Choosing N-representability conditions beyond P, Q and G: two C–C π bonds and one C–H σ bond of fluoroacetylene with its C1–H bond stretched to 1.20 Å

Fluoroacetylene (C₂HF, SMILES C#CF, with its heavy atoms numbered from the left), with its C1–H bond stretched from 1.05 to 1.20 Å. It lies along z. Bond lengths in Å: C1–C2 1.19. We keep 6 electrons in 6 localized RHF/6-31G* orbitals, and freeze the other 16. Filled in the mean field: 1 = σ(C1–H), 2 = πx(C1–C2), 3 = πy(C1–C2). Empty: 4 = σ*(C1–H), 5 = πx*(C1–C2), 6 = πy*(C1–C2).

H = Σ h_pq E_pq + ½ Σ (pq|rs)(E_pq E_rs − δ_qr E_ps), where E_pq = a_p†a_q + b_p†b_q, and a and b annihilate up and down electrons. Our bounds are for this finite model, defined by these rounded integrals, with h_pq = h_qp, (pq|rs) = (qp|rs) = (rs|pq) and all others zero. All energies are in millihartree.
h11 = −2796, h22 = −2542, h33 = −2542, h44 = −1991, h55 = −2168, h66 = −2168, h14 = −344, h25 = −195, h36 = −195
(11|11) = 657, (11|22) = 370, (11|33) = 370, (11|44) = 629, (11|55) = 391, (11|66) = 391, (22|22) = 496, (22|33) = 455, (22|44) = 355, (22|55) = 491, (22|66) = 455, (33|33) = 496, (33|44) = 355, (33|55) = 455, (33|66) = 491, (44|44) = 661, (44|55) = 374, (44|66) = 374, (55|55) = 515, (55|66) = 475, (66|66) = 515
(12|12) = 19, (13|13) = 19, (14|14) = 160, (15|15) = 33, (16|16) = 33, (23|23) = 21, (24|24) = 12, (25|25) = 135, (26|26) = 14, (34|34) = 12, (35|35) = 14, (36|36) = 135, (45|45) = 22, (46|46) = 22, (56|56) = 20
(11|14) = 24, (11|25) = 114, (11|36) = 114, (22|14) = 87, (22|25) = −4, (22|36) = −3, (33|14) = 87, (33|25) = −3, (33|36) = −4, (44|14) = −22, (44|25) = 109, (44|36) = 109, (55|14) = 95, (55|25) = −12, (55|36) = −10, (66|14) = 95, (66|25) = −10, (66|36) = −12
(12|15) = 23, (12|24) = 14, (12|45) = 18, (13|16) = 23, (13|34) = 14, (13|46) = 18, (14|25) = 36, (14|36) = 36, (15|24) = 17, (15|45) = 24, (16|34) = 17, (16|46) = 24, (23|56) = 18, (24|45) = 16, (25|36) = 107, (26|35) = 14, (26|56) = −1, (34|46) = 16, (35|56) = −1

How cheaply can we bound the energy E of the lowest singlet to within 2? The variational 2-RDM (two-electron reduced density matrix) lower bound, or bootstrap, is a semidefinite program. Its unknowns are the one- and two-body moments (expectation values), and it minimizes ⟨H⟩ under conditions that the true state meets. The moments that it finds, the minimizer, need not be those of any state. They can be taken real, and averaged over spin rotations and the changes of orbitals' signs that leave H unchanged. We start with the sum rules ⟨N⟩ = 6, ⟨E_pq N⟩ = 6⟨E_pq⟩ and ⟨S²⟩ = 0, and with ⟨O†O⟩ ≥ 0 for every O that removes two electrons (the P condition), adds two (Q) or moves one (G). At each step we try further conditions, going on to larger ones, up to a limit, if none gains much. We shortlist them by their results, and from that list keep the cheapest that meets the target, or else the cheapest that gains at least three quarters as much as the best.

For orbital 1, say, α1 = a1†a1, β1 = b1†b1, α1′ = 1 − α1, n1 = E11, m1 = 2 − n1, S1 is its spin, and z1, s1 and d1 project on zero, single and double occupation. A configuration lists the number of electrons in each orbital. The upper bound comes from a truncated configuration-interaction (CI) trial state, here CI with a fixed number of electrons in each group of orbitals (2 in {1,4}, 2 in {2,5}, 2 in {3,6}), at −9533.00. Its main configurations, with their weights rounded down, are 222000 93.4%, 211011 1.8%, 202020 1.5%, 220002 1.5%, 022200 1.0%, 112110 0.19%. We build several such states with the help of full CI, which is affordable here, and pick one with a small error. Full CI also guides the search, by showing how much is left to gain. Numbers are computed in floating point unless they are called proved. Proved bounds are rounded outwards. Unproved energies and gains can be off by 1 in their last digit, as we round them so that they add up. Working uses the printed numbers, an expectation value given without working uses the unrounded moments, and a 0 may be a small number rounded.

Step 1. P, Q and G give −9540.99, which leaves a gap of 7.99. We show a few of the moments, rounded, in units of 10⁻⁴. We mostly pick ones that differ a lot from the trial state's, or that a test below depends on.
moment | meaning | trial state | minimizer
z1 | σ(C1–H) empty | 108 | 149
m1n5 | holes in σ(C1–H) times electrons in πx*(C1–C2) | 35 | 146
m1n6 | holes in σ(C1–H) times electrons in πy*(C1–C2) | 35 | 146
S1·S2 | spin correlation of σ(C1–H) and πx(C1–C2) | −15 | −8
S1·S5 | spin correlation of σ(C1–H) and πx*(C1–C2) | 0 | 8
E12E54 | electrons from πx(C1–C2) to σ(C1–H) and from σ*(C1–H) to πx*(C1–C2) | −255 | −353
E52E63 | electrons from πx(C1–C2) to πx*(C1–C2) and from πy(C1–C2) to πy*(C1–C2) | −2618 | −2940
Against the trial state, the minimizer changes the terms of H that move no electrons by +9.9. Among the others, it saves most on moving two electrons from πx(C1–C2) and πy(C1–C2) to πx*(C1–C2) and πy*(C1–C2) (−6.6), then a pair from σ(C1–H) to σ*(C1–H) (−3.1), then a pair from σ(C1–H) to πx*(C1–C2) (−2.0).
With K = n4 + n5 + n6 electrons excited, ⟨K(K − 1)⟩/⟨K⟩ would be 1 for double excitations alone. It is 1.12 in the trial state and 1.41 in the minimizer, whose excitations come in larger bunches.

Erdahl's T1 condition is ⟨O†O + OO†⟩ ≥ 0 for any sum O of products of three annihilators. The three-body terms cancel. T2 is like T1, but for products of a creator followed by two annihilators. The negative eigenvalues of the whole T1 matrix, over spin orbitals, add up to −1051 in those units, with most weight on products of the orbitals 145 (11%), 146 (11%), 235 (6%) and 236 (6%). Those of T2 add up to −5085, led by 1†14 (4%), 2†14 (4%), 3†14 (4%) and 4†14 (3%).

To find the numbered tests, we scan thousands of simple inequalities at the minimizer, and pick a few that it breaks, favouring short ones with a large estimated gain.

(1) The spin of σ(C1–H) can't pair fully with πx(C1–C2) and πy(C1–C2) at once. They have spin j ≤ 1, and its product with a spin ½ is at least −(j + 1)/2. So S1·(S2 + S3) ≥ −s1.
⟨s1 + S1·S2 + S1·S3⟩ = 3 + (−8) + (−8) = −13, which is impossible. The trial state gives 11.2. Mixing in 13/24.2 ≈ 54% of the trial state would repair it, so alone it can close at most that much of the gap.

(2) This tests the amplitude for moving two electrons from πx(C1–C2) and σ*(C1–H) to σ(C1–H) and πx*(C1–C2) with the T2 operators u = b1†a1a4, v = b2†a1a5 and w = b3†a1a6, writing (u,v) for ⟨u†v + vu†⟩.
(u,u) = ⟨α1β1′α4 + α1′β1α4′⟩ = ⟨α1′ − α1′β1′ − α1′α4 + β1′α4⟩ = 150 − 149 − 148 + 147 = 0
(v,v) = ⟨α1β2′α5 + α1′β2α5′⟩ = ⟨α1′ − α1′β2′ − α1′α5 + β2′α5⟩ = 150 − 38 − 34 + 204 = 282
(w,w) = ⟨α1β3′α6 + α1′β3α6′⟩ = ⟨α1′ − α1′β3′ − α1′α6 + β3′α6⟩ = 150 − 38 − 34 + 204 = 282
(u,v) = ⟨−a5†b1†b2a4⟩ = 82
(u,w) = ⟨−a6†b1†b3a4⟩ = 82
(v,w) = ⟨−a6†b2†b3a5⟩ = 82
For O = 7u − v − w, (O,O) = 49(0) + 282 + 282 − 14(82) − 14(82) + 2(82) = −1568, which is impossible. The trial state gives 92.

(3) The spin of πx*(C1–C2) can couple to σ(C1–H) only while that holds one electron, and S1·S5 is −¾ in a singlet and ¼ in a triplet. So S1·S5 ≤ ¼ s1.
⟨¼ s1 − S1·S5⟩ = ¼(3) − 8 = −7.25, which is impossible. The trial state gives 10.2.

Braces limit O to some orbitals. Three sets in braces give the orbitals for each of O's three factors. We can ask that a few orbitals have a positive reduced density matrix, with only the electron numbers and spins that the other orbitals can complete. Its higher moments are new unknowns, shared with any other condition on those orbitals.
A condition's cost is its number of Lagrange multipliers: one for an equation or inequality, and r(r + 1)/2 for each spin block with r rows, which makes 2034 for P, Q and G. Its least eigenvalue is that of its matrix at the current minimizer, in the moments' units, with a row for each distinct product of operators. Its gain is the rise in the bound when we add it and solve again. A density matrix has a row for each allowed state. Higher moments are chosen to make the least eigenvalue as large as possible, even where kept conditions share them.
To search for good orbitals for a type of condition, we estimate the gains of many choices, solve with up to three of the most promising, and list the best. Other candidates may just take the orbitals of a numbered test. In all we solve with 16 conditions, and list 9.
condition | cost | least eigenvalue | gain
(1) alone | 1 | – | 0.11
(2) alone | 1 | – | 1.85
(3) for every choice of orbitals | 30 | – | 0.12
density matrix of {1,4,5} | 105 | −1.1 | 0.46
density matrix of {1,2,3} | 105 | −0.45 | 0.11
T1 on {1,3}{1,4,6}{3,4,6} | 181 | −35 | 1.73
T2 on {1,2,3}†{1}{4,5,6} | 216 | −33 | 2.08
T1 on {1,3,4,6} | 220 | −35 | 1.75
T2 on {1,3,4} | 423 | −21 | 0.14
We keep (2) alone, and the gap falls to 6.14.

Step 2.
moment | meaning | trial state | minimizer
m1n4 | holes in σ(C1–H) times electrons in σ*(C1–H) | 473 | 540
m1n5 | holes in σ(C1–H) times electrons in πx*(C1–C2) | 35 | 201
m1n6 | holes in σ(C1–H) times electrons in πy*(C1–C2) | 35 | 201
S1·S2 | spin correlation of σ(C1–H) and πx(C1–C2) | −15 | −43
E52E63 | electrons from πx(C1–C2) to πx*(C1–C2) and from πy(C1–C2) to πy*(C1–C2) | −2618 | −2906
⟨K(K − 1)⟩/⟨K⟩ is 1.50, against 1.12 in the trial state.

The negative eigenvalues of T1 add up to −911, led by 145 (11%), 146 (11%), 235 (8%) and 236 (8%). Those of T2 add up to −4517, led by 2†14 (4%), 3†14 (4%), 4†14 (3%) and 5†25 (3%).

(4) W = 3 S1·S2 + 2 S1·S3 vanishes unless σ(C1–H) has an unpaired electron. If only orbital 2 has one too, W ≥ −9/4, and if only 3 has, W ≥ −3/2. If both have, W is 5/4 in the quartet and −5/4 ± ½√7 in the doublets. So, rounding down, W ≥ −(21/8) s1.
⟨(21/8) s1 + 3 S1·S2 + 2 S1·S3⟩ = (21/8)(61) + 3(−43) + 2(−43) ≈ −55, which is impossible. The trial state gives 33.

(5) X = α1′ + β1′ − α4 takes integer values, so X(X − 1) ≥ 0.
⟨½X(X − 1)⟩ = ⟨α4 + α1′β1′ − α1′α4 − β1′α4⟩ = 140 + 122 − 134 − 136 = −8, which is impossible. The trial state gives 0.

We solve with 15 conditions, and list 7.
condition | cost | least eigenvalue | gain
(5) for every choice of orbitals | 30 | – | 0.08
T1 on {1,4,6} | 37 | −24 | 0.41
T1 on {4}{1,5,6}{1,5,6} | 51 | −23 | 0.70
density matrix of {1,2,4} | 105 | −2.3 | 0.51
(4) for every choice of orbitals | 120 | – | 0.03
density matrices of {1,2,4}, {1,2,5} and {1,3,4} | 315 | −2.4 | 0.88
T2 on {3,5,6} | 423 | −21 | 0.04
We keep T1 on {4}{1,5,6}{1,5,6}, and the gap falls to 5.44.

Step 3.
moment | meaning | trial state | minimizer
m1m2 | holes in σ(C1–H) times holes in πx(C1–C2) | 35 | 144
m1n5 | holes in σ(C1–H) times electrons in πx*(C1–C2) | 35 | 155
m1n6 | holes in σ(C1–H) times electrons in πy*(C1–C2) | 35 | 155
E32E65 | electrons from πx(C1–C2) to πy(C1–C2) and from πx*(C1–C2) to πy*(C1–C2) | 0 | −107
E52E63 | electrons from πx(C1–C2) to πx*(C1–C2) and from πy(C1–C2) to πy*(C1–C2) | −2618 | −2885
⟨K(K − 1)⟩/⟨K⟩ is 1.34, against 1.12 in the trial state.

The negative eigenvalues of T1 add up to −731, led by 145 (8%), 146 (8%), 125 (6%) and 136 (6%). Those of T2 add up to −3115, led by 2†14 (3%), 3†14 (3%), 5†36 (3%) and 6†25 (3%).

(6) This tests the amplitude for moving two electrons from πx(C1–C2) and πx*(C1–C2) to πy(C1–C2) and πy*(C1–C2) with the T2 operators u = b1†a2a5, v = b1†a3a6, w = b2†a1a5 and x = b3†a1a6.
(u,u) = ⟨β1′α2α5 + β1α2′α5′⟩ = ⟨α2′ − β1′α2′ + β1′α5 − α2′α5⟩ = 301 − 43 + 37 − 286 = 9
(v,v) = ⟨β1′α3α6 + β1α3′α6′⟩ = ⟨α3′ − β1′α3′ + β1′α6 − α3′α6⟩ = 301 − 43 + 37 − 286 = 9
(w,w) = ⟨α1β2′α5 + α1′β2α5′⟩ = ⟨α1′ − α1′β2′ − α1′α5 + β2′α5⟩ = 149 − 43 − 41 + 195 = 260
(x,x) = ⟨α1β3′α6 + α1′β3α6′⟩ = ⟨α1′ − α1′β3′ − α1′α6 + β3′α6⟩ = 149 − 43 − 41 + 195 = 260
(u,v) = ⟨a3†a6†a5a2⟩ = −13
(u,w) = ⟨−a2†b2†b1a1⟩ = −49
(u,x) = 0
(v,w) = 0
(v,x) = ⟨−a3†b3†b1a1⟩ = −49
(w,x) = ⟨−a6†b2†b3a5⟩ = 70
For O = 8u + 8v + w + x, (O,O) = 64(9) + 64(9) + 260 + 260 + 128(−13) + 16(−49) + 16(0) + 16(0) + 16(−49) + 2(70) = −1420, which is impossible. The trial state gives 1666.

(7) This tests the amplitude for moving two electrons from πx(C1–C2) and πx*(C1–C2) to πy(C1–C2) and πy*(C1–C2) with the T1 operators u = a1a2a5 and v = a1a3a6.
(u,u) = ⟨α1α2α5 + α1′α2′α5′⟩ = ⟨α5 + α1′α2′ − α1′α5 − α2′α5⟩ = 301 + 29 − 41 − 286 = 3
(v,v) = ⟨α1α3α6 + α1′α3′α6′⟩ = ⟨α6 + α1′α3′ − α1′α6 − α3′α6⟩ = 301 + 29 − 41 − 286 = 3
(u,v) = ⟨a3†a6†a5a2⟩ = −13
For O = u + v, (O,O) = 3 + 3 + 2(−13) = −20, which is impossible. The trial state gives 14.8. So alone it can close at most 20/34.8 ≈ 57% of the gap.

We solve with 16 conditions, and list 8.
condition | cost | least eigenvalue | gain
(7) alone | 1 | – | 0.32
(6) with any coefficients | 10 | −12 | 0.41
T2 on {1,2} | 39 | 18 | 0.00
T1 on {1}{2,3}{5,6} | 46 | −10 | 0.32
density matrix of {3,5,6} | 105 | −1.3 | 0.14
T1 on {1,3,4,6} | 220 | −24 | 0.44
density matrices of {1,2,5}, {2,5,6} and {3,5,6} | 315 | −1.3 | 0.24
T1 on {1,2,3}{1,2,3}{4,5,6} | 423 | −38 | 1.30
We keep T1 on {1,2,3}{1,2,3}{4,5,6}, and the gap falls to 4.14.

Step 4. The unit is now 10⁻⁵.
moment | meaning | trial state | minimizer
n5 | electrons in πx*(C1–C2) | 5463 | 6018
n6 | electrons in πy*(C1–C2) | 5463 | 6018
E21² | a pair from σ(C1–H) to πx(C1–C2) | 0 | 773
E31² | a pair from σ(C1–H) to πy(C1–C2) | 0 | 773
E52E63 | electrons from πx(C1–C2) to πx*(C1–C2) and from πy(C1–C2) to πy*(C1–C2) | −26175 | −28670
Against the trial state, the minimizer changes the terms of H that move no electrons by +6.5. Among the others, it saves most on moving two electrons from πx(C1–C2) and πy(C1–C2) to πx*(C1–C2) and πy*(C1–C2) (−5.0).

The negative eigenvalues of T1 add up to −1700, led by 145 (8%), 146 (8%), 124 (7%) and 134 (7%). Those of T2 add up to −8473, led by 1†14 (5%), 5†25 (4%), 6†36 (4%) and 4†14 (3%).

(8) This tests the amplitude for moving a pair from σ(C1–H) to πx(C1–C2) with the T1 operators u = a1b1a4, v = a1a4b4, w = a2b2a4 and x = a3b3a4.
(u,u) = ⟨α1β1α4 + α1′β1′α4′⟩ = ⟨α4 + α1′β1′ − α1′α4 − β1′α4⟩ = 94
(v,v) = ⟨α1α4β4 + α1′α4′β4′⟩ = ⟨α1′ − α1′α4 − α1′β4 + α4β4⟩ = 78
(w,w) = ⟨α2β2α4 + α2′β2′α4′⟩ = ⟨α4 + α2′β2′ − α2′α4 − β2′α4⟩ = 2815
(x,x) = ⟨α3β3α4 + α3′β3′α4′⟩ = ⟨α4 + α3′β3′ − α3′α4 − β3′α4⟩ = 2815
(u,v) = ⟨b4†b1α1′ − b4†b1α4⟩ = −51
(u,w) = ⟨a2†b2†b1a1⟩ = 386
(u,x) = ⟨a3†b3†b1a1⟩ = 386
(v,w) = ⟨−a1†b4†b2a2⟩ = 38
(v,x) = ⟨−a1†b4†b3a3⟩ = 38
(w,x) = ⟨a3†b3†b2a2⟩ = 390
For O = 8u + 4v − w − x, (O,O) = 64(94) + 16(78) + 2815 + 2815 + 64(−51) − 16(386) − 16(386) − 8(38) − 8(38) + 2(390) = −2550, which is impossible. The trial state gives 5570. So alone it can close at most 2550/8120 ≈ 31% of the gap.

T2′ extends T2 by letting each of its two squares add its own single annihilators, on any of the same orbitals, to O.
We solve with 30 conditions, and list 12. From a long list like this one we also drop some at random, but never the best of all.
condition | cost | least eigenvalue | gain
(8) alone | 1 | – | 0.08
T1 on {1,4,6} | 37 | −9.3 | 0.01
T2 on {1,2} | 39 | 93 | 0.00
T1 on {4}{1,2,3}{1,2,3,4} | 84 | −31 | 0.08
density matrix of {1,2,4} | 105 | −1.8 | 0.03
T1 on {1,2}{4,5}{1,2,4,5} | 146 | −100 | 0.07
T2′ on {1,2,3} | 606 | 64 | 0.00
T1 on {1,3,4,5,6} | 875 | −109 | 0.29
density matrices of {1,2,4,5} and {1,3,4,6} | 1720 | −4.8 | 0.95
T2 on {1,2,4,5} | 2380 | −119 | 0.18
all of T1 | 2695 | −154 | 0.74
T2′ on {1,3,4,6} | 2928 | −181 | 0.20
We keep the density matrices of {1,2,4,5} and {1,3,4,6}, and the gap falls to 3.19.

Step 5. The unit is now 10⁻⁴.
moment | meaning | trial state | minimizer
d5 | πx*(C1–C2) doubly occupied | 167 | 173
S2·S5 | spin correlation of πx(C1–C2) and πx*(C1–C2) | −121 | −139
S3·S6 | spin correlation of πy(C1–C2) and πy*(C1–C2) | −121 | −139
E52E63 | electrons from πx(C1–C2) to πx*(C1–C2) and from πy(C1–C2) to πy*(C1–C2) | −2618 | −2860
E63E25 | electrons from πy(C1–C2) to πy*(C1–C2) and from πx*(C1–C2) to πx(C1–C2) | 658 | 726

The negative eigenvalues of T1 add up to −19, led by 256 (18%), 356 (18%), 235 (7%) and 236 (7%).

(9) This tests the amplitude for moving two electrons from πy(C1–C2) and πx*(C1–C2) to πx(C1–C2) and πy*(C1–C2) with the T2 operators u = b5†a5a6, v = b4†a4a6, w = b2†a3a5 and x = b3†a3a6.
(u,u) = ⟨α5β5′α6 + α5′β5α6′⟩ = ⟨β5 − α5β5 + α5α6 − β5α6⟩ = 71
(v,v) = ⟨α4β4′α6 + α4′β4α6′⟩ = ⟨β4 − α4β4 + α4α6 − β4α6⟩ = 12
(w,w) = ⟨β2′α3α5 + β2α3′α5′⟩ = ⟨α3′ − β2′α3′ + β2′α5 − α3′α5⟩ = 338
(x,x) = ⟨α3β3′α6 + α3′β3α6′⟩ = ⟨α3′ − α3′β3′ − α3′α6 + β3′α6⟩ = 25
(u,v) = ⟨−a4†b5†b4a5⟩ = −12
(u,w) = ⟨a6†b2†b5a3⟩ = 144
(u,x) = ⟨−a3†b5†b3a5⟩ = 33
(v,w) = 0
(v,x) = ⟨−a3†b4†b3a4⟩ = 1
(w,x) = ⟨−a6†b2†b3a5⟩ = 75
For O = 13u + 12v − 5w − 2x, (O,O) = 169(71) + 144(12) + 25(338) + 4(25) + 312(−12) − 130(144) − 52(33) − 120(0) − 48(1) + 20(75) = −451, which is impossible. The trial state gives 577. So alone it can close at most 451/1028 ≈ 44% of the gap.

We solve with 4 conditions, and list 3.
condition | cost | least eigenvalue | gain
(9) alone | 1 | – | 0.05
density matrix of {2,3,5,6} | 860 | −0.31 | 0.60
all of T1 | 2695 | −2.6 | 0.12
The last addition has cut the gain of all of T1 from 0.74 to 0.12. We keep the density matrix of {2,3,5,6}, and the gap falls to 2.59.

Step 6.
moment | meaning | trial state | minimizer
m1 | holes in σ(C1–H) | 257 | 273
S1·S4 | spin correlation of σ(C1–H) and σ*(C1–H) | −1 | −7
S2·S5 | spin correlation of πx(C1–C2) and πx*(C1–C2) | −121 | −129
E51² | a pair from σ(C1–H) to πx*(C1–C2) | 0 | −332
E52E63 | electrons from πx(C1–C2) to πx*(C1–C2) and from πy(C1–C2) to πy*(C1–C2) | −2618 | −2708

The negative eigenvalues of T1 add up to −2, led by 255 (27%), 366 (27%), 256 (11%) and 356 (11%). Those of T2 add up to −113, led by 5†25 (10%), 6†36 (10%), 5†26 (5%) and 6†35 (5%).

Doublet or quartet limits O to that spin.
We solve with 12 conditions, and list 8.
condition | cost | least eigenvalue | gain
density matrices of {1,2,3}, {1,2,6}, {1,3,5} and {1,5,6} | 420 | 0.15 | 0.03
density matrix of {1,2,3,5} | 860 | −0.02 | 0.36
T2 on {1,2,3,4} | 2380 | 8.5 | 0.00
all of T1 | 2695 | −0.42 | 0.02
quartet T2 | 4095 | −1.4 | 0.09
T2′ on {1,2,3,6}†{1,2,3,5,6}{1,2,3,5,6} | 6925 | −0.76 | 0.02
T2 on {2,3,4,5,6}†{1,2,3,5,6}{1,2,3,4,5,6} | 18250 | −4.3 | 0.34
all of T2′ | 30201 | −15 | 0.63
We keep all of T2′, and the gap falls to 1.96.

These six additions cost 33256, and meet the target. Leaving out each addition in turn would lose 0.00, 0.00, 0.00, 0.01, 0.04 and 0.63. So the density matrices of {1,2,4,5} and {1,3,4,6}, the costliest that the target can spare, could now be dropped, which would save 1720 and leave a gap of 1.97. For comparison, P, Q and G would leave 3.40 with all of T1 at a cost of 2695, or 2.01 with all of T2′ at a cost of 30201.

For the conditions that we kept, the Lagrange multipliers write H as a constant plus terms with nonnegative expectation values (a sum-of-squares certificate, too long to print). Rounding them and the trial state, checking in exact arithmetic and rounding the result outwards proves −9534.97 ≤ E ≤ −9533.00.
Evaluating the certificate in the trial state shows where the remaining gap is, rounded so as to add up: 0.04 in P, 0.05 in Q, 0.26 in G, 0.11 in the density matrices of {1,2,4,5} and {1,3,4,6}, 0.13 in the density matrix of {2,3,5,6} and 1.37 in all of T2′. The other conditions have under 0.01 each. Full CI gives −9534.46, so 1.46 of the gap is the trial state's own error.